Is there a bond in the 8kσ state of FH⁹⁺?

An electron in ℝ³ has H = −½Δ − 9/r_A − 1/r_B in atomic units, with A and B fixed R apart. In ξ = (r_A+r_B)/R and η = (r_B−r_A)/R, the level that becomes 8k in the united atom, 8kσ, has axial angular momentum m = 0, no node in ξ and 7 nodes in η. With its energy E(R), does W = E + 9/R have a well, or dip under its limit at infinite R?

Bounds are rounded outwards (lower ones down, upper ones up), with the well's depth rounded down and distances after "good to" up. The percentage comes from the printed numbers.

The levels 1sσ, 2pσ, … differ only in η nodes and never cross. At large R the first 7 go to A's n = 1 to 7, so 8kσ ends at −81/128 on A, with n = 8 and parabolic numbers n₁ = 0, n₂ = 7. There W ≈ −81/128 + 8/R − 28/(3R²) − 2464/(27R³) (uncertified), which repels at long range through the charges 1 and 8 of the fragments.

With E = −2p²/R², 2r_Ar_B(H−E) is the sum of X = −∂(ξ²−1)∂ + p²(ξ²−1) − 10Rξ on ξ > 1 and Y = −∂(1−η²)∂ + p²(1−η²) − 8Rη on |η| < 1. X's lowest eigenvalue α and Y's eighth β grow with p and cancel at the level, so 8kσ lies above a trial energy exactly when α + β > 0 there. On Laguerre and Legendre series, X and Y are diagonal plus a sum of squares. Dropping the squares beyond a cut gives exact floors under α and β, and zeroing the coefficients beyond it gives ceilings.
An uncertified scan of the curve suggests three distances, and their energies the trial value W = −0.5004, where p² = 4.5R + 0.2502R²:
R = 20, p² ≈ 190.08: α ≥ −180 and β ≥ 186, so α + β ≥ 6.
R = 25, p² ≈ 268.88: α ≤ −224.640 and β ≤ 224.637, so α + β ≤ −0.003.
R = 30, p² ≈ 360.18: α ≥ −269.694 and β ≥ 269.704, so α + β ≥ 0.01.
So W is under −0.5004 at 25 but above it at 20 and 30, and has a minimum between. Shorter cuts at N Laguerre and L Legendre terms show how many that takes:
N | L | W(20) ≥ | W(25) ≤ | W(30) ≥ | well? | time
2 | 17 | −0.52609 | −0.40041 | −3.32362 | undecided | 10 ms
2 | 19 | −0.50257 | −0.46462 | −1.35006 | undecided | 10 ms
2 | 21 | −0.47092 | −0.50015 | −0.64169 | undecided | 10 ms
2 | 24 | −0.46403 | −0.50015 | −0.51252 | undecided | 20 ms
3 | 24 | −0.45482 | −0.50047 | −0.50028 | yes | 10 ms
4 | 27 | −0.45469 | −0.50047 | −0.50023 | yes | 20 ms

Closer triples narrow it. W(24) is at least 0.0022 under W(23) and 8.6×10⁻⁵ under W(25). W(23.2) is at least 0.0023 under W(23) and 1.9×10⁻⁵ under W(23.4). W(23.2) is at least 3.6×10⁻⁵ under W(23.18) and 5.2×10⁻⁷ under W(23.22). So a minimum lies within 0.02 of 23.2, where W ≤ −0.500646.

Here are more enclosures along 8kσ. The kinetic energy T, and W's slope, which the virial theorem gives as −(W+T)/R from unrounded values, are uncertified.
R | E | W + 81/128 | T | slope
14 | [−0.974, −0.973] | [0.301, 0.303] | 0.732 | −0.029
19 | [−0.9116, −0.9115] | [0.1948, 0.1950] | 0.770 | −0.017
24 | [−0.87557, −0.87556] | [0.13224, 0.13226] | 0.498 | 9.6×10⁻⁵
29 | [−0.81061, −0.81060] | [0.13254, 0.13256] | 0.499 | 3.7×10⁻⁵
37 | [−0.74335, −0.74334] | [0.13270, 0.13272] | 0.500 | 1.1×10⁻⁵
58.8 | [−0.65308, −0.65307] | [0.13279, 0.13281] | 0.500 | 1×10⁻⁶

To cover the gaps between these points, note that the product RE falls as R grows, with slope −T. So a floor under E at R keeps W ≥ −0.5012 inwards as far as (RE + 9)/(−0.5012):
E(58.8) ≥ −0.6531 gives RW ≥ −29.40228, good to 58.67.
E(58.67) ≥ −0.6535 gives RW ≥ −29.340845, good to 58.55.
E(58.55) ≥ −0.6538 gives RW ≥ −29.27999, good to 58.42.
E(58.42) ≥ −0.6541 gives RW ≥ −29.212522, good to 58.29.
E(58.29) ≥ −0.6545 gives RW ≥ −29.150805, good to 58.17.
E(58.17) ≥ −0.6548 gives RW ≥ −29.089716, good to 58.05.
E(58.05) ≥ −0.6551 gives RW ≥ −29.028555, good to 57.92.
E(57.92) ≥ −0.6555 gives RW ≥ −28.96656, good to 57.8.
E(57.8) ≥ −0.6558 gives RW ≥ −28.90524, good to 57.68.
E(57.68) ≥ −0.6561 gives RW ≥ −28.843848, good to 57.55.
In all, 505 steps reach 0, the shortest 0.025 long at R = 23.3.

So the least W for R ≤ 58.8 is in [−0.5012, −0.500646], a gap of 88% of the depth 0.000630 that comes next. Leaving the well outwards costs at least 0.000630 hartree, as W(58.8) ≥ −0.500016. Its bottom is at least 0.13 above −81/128, so this well is only metastable.